Lattice gas on the A15 lattice, with a hard core, V₃ and ε_A

The infinite A15 lattice has sites (0,0,0), (2,2,2) of type A and (0,2,−1), (2,−1,0), (2,1,0), (0,2,1), (−1,0,2), (1,0,2) of type B, repeated with periods (4,0,0), (0,4,0) and (0,0,4), with metric R² = x² + y² + z². Each site has an occupation n = 0 or 1, and H = Σ V nᵢnⱼ, counting each pair once, with couplings labelled by symmetry class. No two particles may form a pair of class 1 or 2. A particle also costs ε_A on type A.

class | R² | example | pairs per site
1 | 4 | (2,−1,0) to (2,1,0), B–B | 3/4
2 | 5 | (0,0,0) to (2,1,0), A–B | 3
3 | 6 | (2,1,0) to (0,2,1), B–B | 3

Bound the least energy per site E₀ at each density θ from 0 to close packing, for (V₃, ε_A) = (3, 1).

With spatial averages θ = ⟨n⟩ and P = ⟨nᵢnⱼ⟩, the energy per site is E = 3V₃P₃ + (1/4)ε_A θ_A. An inequality that holds in every state of a small cluster can be averaged over all the cluster's symmetry images. That makes it a linear constraint on these moments in any configuration, periodic or not. Below, a, b, c, … are the values on a cluster's sites, in order, and brackets give the classes of their pairs. Coexisting domains of two structures attain the chord between their points (θ, E). Kanamori's method proves a chord to be E₀ by writing E minus the chord as a sum of nonnegative terms. Overall θ = (θ_A + 3θ_B)/4.

For (3, 1), E = (1/4)θ_A + 9P₃. A search of periodic cells suggests these structures, with moments (θ_A, θ_B, P₃):
I: the empty lattice; (0, 0, 0); θ = 0, E = 0
II: particles only at (−1,0,−2), (2,−1,0), (0,2,1), (5,0,2), (0,−2,3), (2,1,4), with periods (4,4,4), (4,−4,4), (−4,4,4) (32-site cell, space group I-43d); (0, 1/4, 0); θ = 3/16, E = 0
III: particles on type A and vacancies on type B; (1, 0, 0); θ = 1/4, E = 1/4
IV: particles only where x + y + z ≡ 3 mod 4 (8-site cell, space group R32); (0, 1/2, 1/4); θ = 3/8, E = 9/4

Chord I–II is exact, as E = (1/4)θ_A + 9P₃ ≥ 0.
On the 11-site cluster a (−1,0,−2), b (1,0,−2), c (0,2,−1), d (−2,−1,0), e (2,−1,0), f (0,0,0), g (−2,1,0), k (2,1,0), l (0,2,1), m (−1,0,2), o (1,0,2) [types BBBBBABBBBB], add these lines, whose means follow the arrows:
  −3f → −3θ_A
  −(a + b + m + o) − 2(c + g + k + l) → −12θ_B
  2(ad + be + cg + ck + dm + eo + gl + kl) + ac + ag + bc + bk + gm + ko + lm + lo → 24P₃
  cd + ce + dl + el − (ae + bd + do + em) → 0, in a further class 6, with R² = 14
  am + bo + gk − 3de → 0, in a further class 7, with R² = 16
Over 244 allowed states the least sum is −3, so L₁ = 1 − θ_A − 4θ_B + 8P₃ ≥ 0.
Chord II–III is exact, as E − (4θ − 3/4) = (3/4)L₁ + 3P₃ ≥ 0.
On the tetrahedron a (2,−1,0), b (0,0,0), c (2,1,0), d (1,0,2) [types BABB; ab, ac, bc, bd excluded; ad, cd in class 3], the integer N = a+b+c+d has ⟨N⟩ = θ_A + 3θ_B and ⟨N²⟩ = θ_A + 3θ_B + 4P₃, so (N−1)(N−2) ≥ 0 gives L₂ = 1 − θ_A − 3θ_B + 2P₃ ≥ 0.
On the tetrahedron a (2,−1,0), b (2,1,0), c (1,0,2), d (3,0,2) [types BBBB; ab, cd excluded; ac, ad, bc, bd in 3], N = a+b+c+d has ⟨N⟩ = 4θ_B and ⟨N²⟩ = 4θ_B + 8P₃, so (N−1)(N−2) ≥ 0 gives L₃ = 1 − 4θ_B + 4P₃ ≥ 0.
On a (2,−1,0), b (0,0,0), c (2,1,0), d (0,2,1), e (1,0,2), f (3,0,2), g (2,2,2) [types BABBBBA], add:
  −(b + g) → −2θ_A
  −(a + d + f) − 2(c + e) → −7θ_B
  2ce + ae + af + cd + cf + de → 7P₃
Over 23 allowed states the least sum is −2, so L₄ = 2 − 2θ_A − 7θ_B + 7P₃ ≥ 0.
Chord III–IV is not proved: E − (16θ − 123/32) = 3L₂ + (3/32)L₃ + (3/8)L₄ ≥ 0 falls 3/32 short, at moments (1/8, 3/8, 1/8) for which no structure was found.
On (2,−1,0), (2,1,0), (1,0,2) [types BBB; ab excluded; ac, bc in 3], (a+b−c)(a+b−c−1) ≥ 0 gives L₅ = θ_B − 2P₃ ≥ 0.
Also 3/8 − θ = (3/8)L₂ + (3/8)L₅ + (1/8)θ_A, so IV is close-packed.

So at chemical potential μ the ground state has θ = 3/16 for 0 < μ < 4. This leaves out the structures next to an unproved chord. A linear program at fixed θ also bounds E₀, starting from the range that the one-site moments leave each term alone (Fréchet's inequalities). The table gives its bound at the θ of II, III and IV as larger clusters are admitted, and the worst gap there, relative to |E| = 9/4 of IV.

θ | 3/16 | 1/4 | 3/8 | gap
each term alone (Fréchet) | 0 | 0 | 0 | 100%
plus L on ≤ 3 sites | 0 | 0 | 0 | 100%
plus L on ≤ 4 sites | 0 | 1/16 | 9/4 | 8.3%
plus L on ≤ 7 sites | 0 | 1/4 | 9/4 | 0
plus L on ≤ 11 sites | 0 | 1/4 | 9/4 | 0

The searches whose results were kept took 0.5 s, with candidate clusters and inequalities already listed.